The magnetization curve of the spin-½ Heisenberg ladder with unequal legs

Each cell n ∈ ℤ has spins aₙ and bₙ of length ½ (ħ = 1), and

H = H₀ − h Sᶻ_total, with H₀ = Σₙ [aₙ·aₙ₊₁ + 0.5 bₙ·bₙ₊₁ + 1.5 aₙ·bₙ].

Bound M, the ground state's Sᶻ per cell, for h ≥ 0.

Bounds on energies, M and h are rounded outwards (lower ones down, upper ones up). Widths come from the printed bounds.

Let e(h) be the ground-state energy per cell. At h = 0.75, the translates of

K = 0.5 a₁·a₂ + 0.5 a₂·a₃ + 0.25 b₁·b₂ + 0.25 b₂·b₃ + 0.18 a₁·b₁ + 1.14 a₂·b₂ + 0.18 a₃·b₃ − 0.18 aᶻ₁ − 0.39 aᶻ₂ − 0.18 aᶻ₃ − 0.18 bᶻ₁ − 0.39 bᶻ₂ − 0.18 bᶻ₃

add up to H. The lowest sectors of K begin at −0.974 for total Sᶻ = −1 (15 states), −1.334 for 0 (20), −1.3372 for 1 (15) and −1.226 for 2 (6). So e(0.75) ≥ −1.338.

Below, L ≤ e comes in the same way from clusters of up to nine spins, with the best added operator that cancels between translates. These are separate certificates, which are not printed, and L(0.75) = −1.2928 improves on the bound from K. A matrix-product state with ⟨H₀⟩ ≤ ε and magnetization m (both rounded safely) gives e ≤ U = ε − hm, rounded up. Reversing all spins shows that M ≥ 0 for h > 0. A ground state at h is a trial state at h′, so (h′ − h)M ≤ U(h) − L(h′), and the best h′ on each side gives the last column. A cluster certificate proves M = 1 for h > 3.152.

h | ε | m | U | L | proved M
0 | −1.289 | 0 | −1.289 | −1.2928 | within ±0.0051
0.25 | −1.289 | 0 | −1.289 | −1.2928 | 0 to 0.0076
0.5 | −1.289 | 0 | −1.289 | −1.2928 | 0 to 0.016
0.75 | −1.289 | 0 | −1.289 | −1.2928 | 0 to 0.057
1 | −1.1917 | 0.1023 | −1.294 | −1.3032 | 0.004 to 0.24
1.25 | −1.0454 | 0.2335 | −1.3372 | −1.354 | 0.13 to 0.36
1.5 | −0.9087 | 0.3332 | −1.4085 | −1.426 | 0.21 to 0.46
1.75 | −0.7657 | 0.4213 | −1.5029 | −1.523 | 0.30 to 0.54
2 | −0.6176 | 0.5004 | −1.6184 | −1.637 | 0.38 to 0.62
2.25 | −0.4637 | 0.5728 | −1.7525 | −1.775 | 0.46 to 0.68
2.5 | −0.2949 | 0.6439 | −1.9046 | −1.924 | 0.53 to 0.74
2.75 | −0.0906 | 0.7217 | −2.0752 | −2.089 | 0.60 to 0.83
3 | 0.2106 | 0.8261 | −2.2677 | −2.282 | 0.71 to 0.93
3.25 | 0.75 | 1 | −2.5 | −2.5 | 1

The trial energy −1.289 exceeds L(0.75) by at most 0.0038, so M ≤ 0.0038/(0.75 − h) below 0.75. For 0 < h ≤ 0.5625, this keeps M within 0 to 0.021. The trial state at h = 0 has, averaged over n, ⟨aₙ·aₙ₊₁⟩ = −0.222, ⟨bₙ·bₙ₊₁⟩ = −0.221 and ⟨aₙ·bₙ⟩ = −0.638.

At h = 0.5, the rows 0 and 0.75 give (−1.2928 + 1.289)/0.5 ≤ M ≤ (−1.289 + 1.2928)/0.25. That interval depends on the cluster (a run of sites in the order a₁, b₁, a₂, …) as follows.

best of up to three clusters of each length, by the sum of both L | L(0) | L(0.75) | M(0.5) | width, as a part of saturation | time
a₁…b₂ | −1.50001 | −1.50001 | 0 to 0.85 | 85% | 0.07 s
a₁…a₃ | −1.327 | −1.334 | 0 to 0.18 | 18% | 0.1 s
b₁…a₄ | −1.308 | −1.314 | 0 to 0.10 | 10% | 0.2 s
a₁…a₄ | −1.301 | −1.301 | 0 to 0.048 | 4.8% | 0.3 s
a₁…b₄ | −1.301 | −1.301 | 0 to 0.048 | 4.8% | 0.7 s
first table (up to 9 spins) | −1.2928 | −1.2928 | 0 to 0.016 | 1.6% | 5 s

The rounded table can't prove an exactly flat plateau, but it limits how wide one can be. A state of magnetization M has ⟨H₀⟩ ≥ L + hM for every row of the first table. To be a ground state it must lie at or below every trial energy, which is possible only between the fields listed here for chosen values of M.

M | ⟨H₀⟩ ≥ | lowest h | highest h
0 | −1.2928 | 0 | (−1.1917 + 1.2928)/0.1023 ≤ 0.99
1/2 | −0.637 | (−0.637 + 0.7657)/(0.5 − 0.4213) ≥ 1.63 | (−0.2949 + 0.637)/(0.6439 − 0.5) ≤ 2.38